A moment bootstrap for the Hubbard model on the fluorite net at n = 1

Spin-½ electrons move on an infinite three-dimensional lattice with sites A, B and C in each cell. Each cell's bonds, with the far end's cell offset in brackets, are A–B, A–C, A–C(1,0,0), B–A(1,0,0), A–C(0,1,0), B–A(0,1,0), A–C(0,0,1), B–A(0,0,1). Coordination numbers are 8 for A, and 4 for B and C.

  H = −Σ_bonds t T_ij + Σ_sites (U/2) q_i²,

with T_ij = Σ_σ (c†_iσ c_jσ + h.c.) and q_i = n_i − 1. Here t = 1 and U = 2. There is n = 1 electron per site, and e is the ground-state energy per site. Which families of operators raise the lower bound on e most?

Bounds on e are rounded outwards (lower ones down, upper ones up). Gaps and percentages come from the rounded bounds.

For any operators O_a, the matrix ⟨O_a† O_b⟩ is positive semidefinite. The expectation values (moments) of a ground state averaged over the symmetries of H, particle–hole included, obey this. So the least energy of all symmetric moments that do, and that have the given density, is a lower bound, which a sum of squares certifies. Sites are named by position, so B100 is site B of cell (1,0,0). The equations of motion
  [c↑(A111), H] = −[c↑(B011) + c↑(B101) + c↑(B110) + c↑(B111) + c↑(C111) + c↑(C112) + c↑(C121) + c↑(C211)] + 2(n↓(A111) − ½) c↑(A111),
  [c↑(B000), H] = −[c↑(A000) + c↑(A001) + c↑(A010) + c↑(A100)] + 2(n↓(B000) − ½) c↑(B000)
suggest which O to try.

Positive density matrices on single bonds, kept throughout, give e ≥ −4.8568. At that optimum the amplitudes g = ⟨c†_i↑ c_j↑⟩ around site A have Σg² = 8 × 0.49782² ≈ 1.983, above Pauli's limit ⟨n↑⟩(1 − ⟨n↑⟩) = 0.500 × 0.500 ≈ 0.250. Operators are taken from windows: those of radius 0 to 2, counted in bonds, around the sites A000 B000 hold 2, 12 and 36 sites. Taking as O every c_i and c†_i in the largest window gives −1.7683. That optimum has Σg² = 8 × 0.1685² ≈ 0.227. The site is empty, spin up, spin down or doubly occupied with probabilities 0.0146, 0.4854, 0.4854 and 0.0146, for which Cauchy–Schwarz allows 0.4854(√0.0146 + √0.0146)² ≈ 0.028, so no state has these moments. Adding b_iσ = (2n_i,−σ − 1)c_iσ gives −1.5106. With windows of radius 0, 1 and 2 this bound is −4.8568, −1.6151 and −1.5106.

Upper bounds come from trial states. Uncorrelated sites, filled at random so as to minimize just the on-site terms, have energy 0. A Hartree–Fock state (local spins up to 0.30, a net spin of 0.17 per site) gives e ≤ −1.2951. Separate rods holding 2/3 of the bonds, in matrix-product states of bond dimension 50, give e ≤ −0.8980. A gap is the distance from a lower bound to −1.2951, relative to the energy 1.2951 gained over the uncorrelated sites.

Each round now tries every remaining family and keeps the best. One-site operators fill the window of radius 2, and the others that of radius 1, which has 14 bonds. Here a pair i, j is a bond; l is two bonds from i; S is the spin. Adjoints and all spin components are included. The 4-site ρ is the density matrix of the sites A000 B000 A001 C001. A ground state also has ⟨[H, O]⟩ = 0, which is tried for number-conserving O of low degree whose equation needs no new moments. Each entry is the rise of the rounded lower bound, in percent of the distance 0.2155 from −1.5106 to the upper bound, and 0 stands for anything under 0.05.
family | new moments at first | round 1 | round 2 | round 3 | round 4 | round 5 | round 6
{n_i, n_i², S_i, c†_i c_j} | 117 | 0 | 0 | 0 | 0.3 | kept | kept
{c_i c_i, c_i c_j} | 40 | 0 | 0 | 0 | 0 | 0.2 | 0
q_i c_j | 62 | 1.5 | 0 | 0 | 0 | 0.8 | kept
S_i c_j | 72 | 20.4 | kept | kept | kept | kept | kept
c†_i c_j c_j | 62 | 0.3 | 0 | 0 | 0 | 0 | 2.8
S_i S_j | 25 | 0 | 0 | 0 | 0 | 0 | 0
q_i q_j | 14 | 0 | 0 | 0 | 0 | 0 | 0
{c†_i b_j, b†_i b_j} | 137 | 0 | 0 | 0 | 0 | 0.4 | 0.3
S_i b_j | 72 | 1.9 | 0 | 0.1 | 0.1 | 0.2 | 0.4
c†_i c_l | 144 | 0 | 0 | 0 | 0 | 0.2 | 0.3
S_i c_l | 277 | 9.4 | 0.8 | kept | kept | kept | kept
4-site ρ | 156 | 0 | 0.4 | 0 | 0 | 0.1 | 0.1
⟨[H, O]⟩ = 0 | 0 | 0 | 0.2 | 0.2 | kept | kept | kept
Once q_i c_j is in, the gain from c†_i c_j c_j grows from 0% to 2.8%. Once {n_i, n_i², S_i, c†_i c_j} is in, the gain from q_i c_j grows from 0% to 0.8%. Most of what S_i c_l offered in round 1 is also supplied by S_i c_j. Most of what S_i b_j offered in round 1 is also supplied by S_i c_j.

In the ladder each row adds to those above it. The last columns are some uncertified means at one optimum. Sums and limits use their unrounded values.
added | moments | largest matrix | seconds for this solve alone | lower bound | gap | q_i² on A | q_i² on B and C | T_ij | S_i·S_j | Σg² | its Cauchy–Schwarz limit
bonds only | 8 | 4 | <0.1 | −4.8568 | 275% | 0.453 | 0.453 | 1.991 | −0.410 | 1.983 | 0.248
c_i | 15 | 36 | <0.1 | −1.7683 | 37% | 0.029 | 0.029 | 0.674 | −0.728 | 0.227 | 0.028
b_i | 36 | 72 | <0.1 | −1.5106 | 17% | 0.423 | 0.187 | 0.666 | −0.267 | 0.222 | 0.244
S_i c_j | 108 | 100 | 0.2 | −1.4666 | 13% | 0.436 | 0.234 | 0.663 | −0.070 | 0.220 | 0.246
S_i c_l | 443 | 168 | 1 | −1.4648 | 13% | 0.437 | 0.238 | 0.663 | −0.062 | 0.220 | 0.246
⟨[H, O]⟩ = 0 | 443 | 168 | 1 | −1.4644 | 13% | 0.437 | 0.238 | 0.663 | −0.062 | 0.220 | 0.246
{n_i, n_i², S_i, c†_i c_j} | 546 | 168 | 2 | −1.4637 | 13% | 0.434 | 0.240 | 0.663 | −0.062 | 0.220 | 0.246
q_i c_j | 662 | 196 | 2 | −1.4619 | 13% | 0.438 | 0.251 | 0.666 | −0.059 | 0.222 | 0.246
c†_i c_j c_j | 802 | 224 | 4 | −1.4558 | 12% | 0.441 | 0.255 | 0.665 | −0.056 | 0.221 | 0.246
all the others at once | 1827 | 281 | 20 | −1.4533 | 12% | 0.446 | 0.261 | 0.666 | −0.055 | 0.222 | 0.247
A spin with eight neighbours has Σ_j S_i·S_j ≥ −2.5. In the row 'b_i', site A holds a spin with probability 0.576, which allows −1.440, yet the sum is −2.137. The later rows respect this to 0.01 at that site.

From the bound −1.4558 after round 6, leaving out c_i costs 0.1357; b_i costs 0.0301; S_i c_j costs 0.0229; ⟨[H, O]⟩ = 0 costs 0.0080; q_i c_j costs 0.0078; c†_i c_j c_j costs 0.0061; S_i c_l costs 0.0016; {n_i, n_i², S_i, c†_i c_j} costs 0.0005.

The gap 0.1582 of the best bound splits among the terms of H by the difference of their uncertified means:
term | coefficient per site | mean in the bound | in the best trial state | part of the gap
q_i² on A | 1/3 | 0.446 | 0.477 | 0.010
q_i² on B and C | 2/3 | 0.261 | 0.315 | 0.036
T_ij | −8/3 | 0.666 | 0.624 | 0.112

Result: −1.4533 ≤ e ≤ −1.2951, a gap of 12%.